Proving Temple's hypothesis for ¹Σg⁺, ³Σu⁺ and ¹Σu⁺ in O₂¹⁴⁺ at R = 1 bohr

Two electrons move in the continuum around fixed nuclei: O(1) and O(2) are a distance R apart, where R = 1. In atomic units Ĥ = h₁ + h₂ + 1/r₁₂, with h = −∇²/2 − 8/r_O(1) − 8/r_O(2). Energies omit the nuclear repulsion, 64/1 = 64. The point group is D∞h, of whose rotations about the z axis only multiples of 45° are used to sort the states. In each of the sectors ¹Σg⁺ (totally symmetric), ³Σu⁺ (transforming like z) and ¹Σu⁺, the levels are E₀ ≤ E₁ ≤ …, with each multiplet counted once. How much repulsion must a bound on E₁ keep for Temple's inequality to bound E₀?

Bounds are rounded outwards (lower ones and ρ down, upper ones up). Gaps and widths come from the printed numbers, and the gaps are rounded up.

For a normalized ψ of K symmetrized correlated Gaussians, λ = ⟨Ĥ⟩ is an upper bound and r = (Ĥ − λ)ψ is the residual. If λ < ρ ≤ E₁, then (Ĥ − E₀)(Ĥ − ρ) ≥ 0, which gives Temple's E₀ ≥ λ − ‖r‖²/(ρ − λ). Even with half its kinetic energy, h is certified to stay above −84. So with T the electrons' kinetic energy and any s > 0, Ĥ + c ≥ (T + s)/2 for c = 168 + s/2. Dividing the product by Ĥ + c discounts the residual's short wavelengths, and gives the weighted bound E₀ ≥ λ − μ(ρ + c)/(ρ − λ) for a certified μ ≥ 2⟨r|(T + s)⁻¹|r⟩. Both norms are rounded up far enough to cover the rounding of λ.

The states of h below −8.5 are counted by the eigenvalues above 1 of its Birman–Schwinger kernel. Expanding that in 1300 Sturmians, with a bound on the rest, shows that eigenvalue number 18 is at most 0.957, so there are only 17: 4×σg + 3×σu + 3×πu + πg + δg. Gaussian orbitals |i⟩ approximate those, and πg + 2×σg + 2×σu + πu more, marked °, allow for correlation. Bounds on their residuals prove h ≥ Σ eᵢ|i⟩⟨i| − 8.5(1 − P), where P projects on all 25. These are the main ones used below, with their radius about the centre of charge and their e:

orbital | √⟨r²⟩ | e
1σg | 0.534 | −40.166
1σu | 0.540 | −39.912
2σg | 0.501 | −19.105
3σg | 0.97 | −14.194
3σu | 0.81 | −10.736
4σg | 1.2 | −9.708
5σu° | 0.75 | −3.912
6σg° | 0.77 | −0.593

Without repulsion a configuration has its bare energy, the sum of its e. A state with an electron outside P is only known to lie above −40.166 − 8.5 = −48.666, a ceiling on every bound from these orbitals. Bazley's projection restores part of the repulsion: by Cauchy–Schwarz, 1/r₁₂ is at least the operator that is (Q r₁₂ Q)⁻¹ on a set Q of configurations and 0 elsewhere, so that replacement lowers every level. A bound is set either by an eigenvalue of the matrix inside Q or by something left outside. Q starts from the lowest two configurations. Each later step adds the lowest one outside if that holds the bound down, and otherwise the one that gains most at that step. The first few give a certificate: with their bare energies D on a diagonal and a rounded matrix M ≥ Q r₁₂ Q, completing squares in D + M⁻¹ − x leaves as many negative ones as there are eigenvalues below x. That is done with the exact M⁻¹ and shown rounded, without terms under 0.0005, and rounding M and x can leave it a little below the table's row for the same configurations. The conclusions use each table's last row, and not these short certificates. Each table also shows how far below λ the two bounds on E₀ fall with that ρ, rounded up.

¹Σg⁺ has 6·7/2 (σg⊗σg) + 5·6/2 (σu⊗σu) + 4·5/2 (πu⊗πu) + 2·3/2 (πg⊗πg) + 1·2/2 (δg⊗δg) = 50 configurations. With K = 128 (15 s), λ = −79.076061, ‖r‖² = 19.7, s = 50, c = 193 and μ = 4.86×10⁻⁶.

added to Q | its bare energy | ρ set by | ρ | ρ − λ | Temple gap | weighted gap
nothing |  | (1σu)² | −79.83 | −0.753939 | no bound | no bound
(1σg)² | −40.166 − 40.166 = −80.332 | Q's matrix | −78.78 | 0.296061 | 66.6 | 0.001875
(1σu)² | −39.912 − 39.912 = −79.824 | Q's matrix | −76.42 | 2.656061 | 7.42 | 0.000214
1σg 2σg | −40.166 − 19.105 = −59.271 | Q's matrix | −76.35 | 2.726061 | 7.23 | 0.000208
1σu 5σu° | −39.912 − 3.912 = −43.824 | Q's matrix | −76.31 | 2.766061 | 7.13 | 0.000206
1σg 6σg° | −40.166 − 0.593 = −40.759 | Q's matrix | −76.26 | 2.816061 | 7.00 | 0.000202
1σu 3σu | −39.912 − 10.736 = −50.648 | Q's matrix | −76.19 | 2.886061 | 6.83 | 0.000197
all 50 |  | Q's matrix | −75.77 | 3.306061 | 5.96 | 0.000173

In this order it takes one configuration to lift ρ above λ. For the first three, with x = −76.364:

rows of M | rows of M⁻¹, to four decimals | diagonal of D + M⁻¹ − x
0.644  −0.370  0.025 | 2.3224  1.3479  0.1227 | −1.6456
−0.370  0.647  −0.104 | 1.3479  2.3675  0.3177 | −1.0925
0.025  −0.104  0.669 | 0.1227  0.3177  1.5396 | 18.6326

The quadratic form is about 18.633(v₃ + 0.007v₁ + 0.017v₂)² − 1.646(v₁ − 0.817v₂)² + 0.0021v₂². Outside Q nothing is below 1σg 3σg at −54.360, so E₁ ≥ −76.364, against the table's −76.35.

³Σu⁺ has 6·5 (σg⊗σu) + 4·2 (πu⊗πg) = 38 configurations. With K = 64 (5.6 s), λ = −79.0566455, ‖r‖² = 29.7, s = 50, c = 193 and μ = 1.60×10⁻⁵.

added to Q | its bare energy | ρ set by | ρ | ρ − λ | Temple gap | weighted gap
nothing |  | 1σu 2σg | −59.02 | 20.0366455 | 1.49 | 0.0001070
1σg 1σu | −40.166 − 39.912 = −80.078 | 1σu 2σg | −59.02 | 20.0366455 | 1.49 | 0.0001070
1σu 2σg | −39.912 − 19.105 = −59.017 | Q's matrix | −57.58 | 21.4766455 | 1.39 | 0.0001009
1σg 3σu | −40.166 − 10.736 = −50.902 | Q's matrix | −57.52 | 21.5366455 | 1.38 | 0.0001007
1σg 5σu° | −40.166 − 3.912 = −44.078 | Q's matrix | −57.50 | 21.5566455 | 1.38 | 0.0001006
1σu 4σg | −39.912 − 9.708 = −49.620 | Q's matrix | −57.48 | 21.5766455 | 1.38 | 0.0001005
1σu 6σg° | −39.912 − 0.593 = −40.505 | Q's matrix | −57.46 | 21.5966455 | 1.38 | 0.0001005
all 38 |  | Q's matrix | −57.40 | 21.6566455 | 1.38 | 0.0001002

Dropping the repulsion already gives ρ > λ. For the first three, with x = −57.52:

rows of M | rows of M⁻¹, to four decimals | diagonal of D + M⁻¹ − x
1.014  −0.090  0.056 | 0.9990  0.1188  −0.0413 | −21.5590
−0.090  0.700  −0.163 | 0.1188  1.5067  0.2700 | 0.0097
0.056  −0.163  0.885 | −0.0413  0.2700  1.1823 | 7.8003

The quadratic form is about −21.559(v₁ − 0.006v₂ + 0.002v₃)² + 7.800(v₃ + 0.035v₂)² + 0.0010v₂². Outside Q nothing is below 1σu 3σg at −54.106, so E₁ ≥ −57.52.

¹Σu⁺ has 6·5 (σg⊗σu) + 4·2 (πu⊗πg) = 38 configurations. With K = 128 (15 s), λ = −75.2480518, ‖r‖² = 19.2, s = 50, c = 193 and μ = 7.08×10⁻⁶.

added to Q | its bare energy | ρ set by | ρ | ρ − λ | Temple gap | weighted gap
nothing |  | 1σu 2σg | −59.02 | 16.2280518 | 1.19 | 0.0000585
1σg 1σu | −40.166 − 39.912 = −80.078 | 1σu 2σg | −59.02 | 16.2280518 | 1.19 | 0.0000585
1σu 2σg | −39.912 − 19.105 = −59.017 | Q's matrix | −57.49 | 17.7580518 | 1.09 | 0.0000541
1σg 3σu | −40.166 − 10.736 = −50.902 | Q's matrix | −57.40 | 17.8480518 | 1.08 | 0.0000538
1σg 5σu° | −40.166 − 3.912 = −44.078 | Q's matrix | −57.36 | 17.8880518 | 1.08 | 0.0000537
1σu 6σg° | −39.912 − 0.593 = −40.505 | Q's matrix | −57.32 | 17.9280518 | 1.08 | 0.0000536
1σu 4σg | −39.912 − 9.708 = −49.620 | Q's matrix | −57.26 | 17.9880518 | 1.07 | 0.0000535
all 38 |  | Q's matrix | −57.21 | 18.0380518 | 1.07 | 0.0000533

Dropping the repulsion already gives ρ > λ. For the first three, with x = −57.402:

rows of M | rows of M⁻¹, to four decimals | diagonal of D + M⁻¹ − x
0.276  −0.058  −0.024 | 3.7169  0.3716  0.1794 | −18.9591
−0.058  0.667  −0.180 | 0.3716  1.6251  0.3465 | 0.0101
−0.024  −0.180  0.870 | 0.1794  0.3465  1.2261 | 7.7261

The quadratic form is about −18.959(v₁ − 0.020v₂ − 0.009v₃)² + 7.728(v₃ + 0.045v₂)² + 0.0015v₂². Outside Q nothing is below 1σu 3σg at −54.106, so E₁ ≥ −57.402, against the table's −57.40.

Below, E₀ is enclosed by λ and the smallest gap. Separate Ritz calculations bound E₁ from above. The width of E₀'s enclosure is given relative to the ionization energy (the ion's ground energy, from a separate trial function, less this level's upper bound: −40.164 + 79.076 = 38.912 for ¹Σg⁺, −40.164 + 79.056 = 38.892 for ³Σu⁺, −40.164 + 75.248 = 35.084 for ¹Σu⁺).

sector | leading configurations of E₀ → E₁ (uncertified) | E₀ | width | E₁ | E₁ − E₀
¹Σg⁺ | (1σg)² (57%) → (1σu)² (56%) | [−79.076234, −79.076061] | 0.00044% | [−75.77, −75.226] | [3.306, 3.851]
³Σu⁺ | 1σg 1σu (over 99%) → 1σu 2σg (over 99%) | [−79.0567457, −79.0566455] | 0.00026% | [−57.4, −57.355] | [21.656, 21.702]
¹Σu⁺ | 1σg 1σu (over 99%) → 1σu 2σg (99%) | [−75.2481051, −75.2480518] | 0.00015% | [−57.21, −57.090] | [18.038, 18.159]

The second Ritz value of ψ's Gaussians, −56.850 in ³Σu⁺ and −56.892 in ¹Σu⁺, is above E₁ and would be a false ρ. The lowest triplet is ³Σu⁺, as the same methods give ³Σg⁺ ≥ −57.650, ³Πu ≥ −55.424, ³Πg ≥ −55.170 and at least −49.519 in every other sector.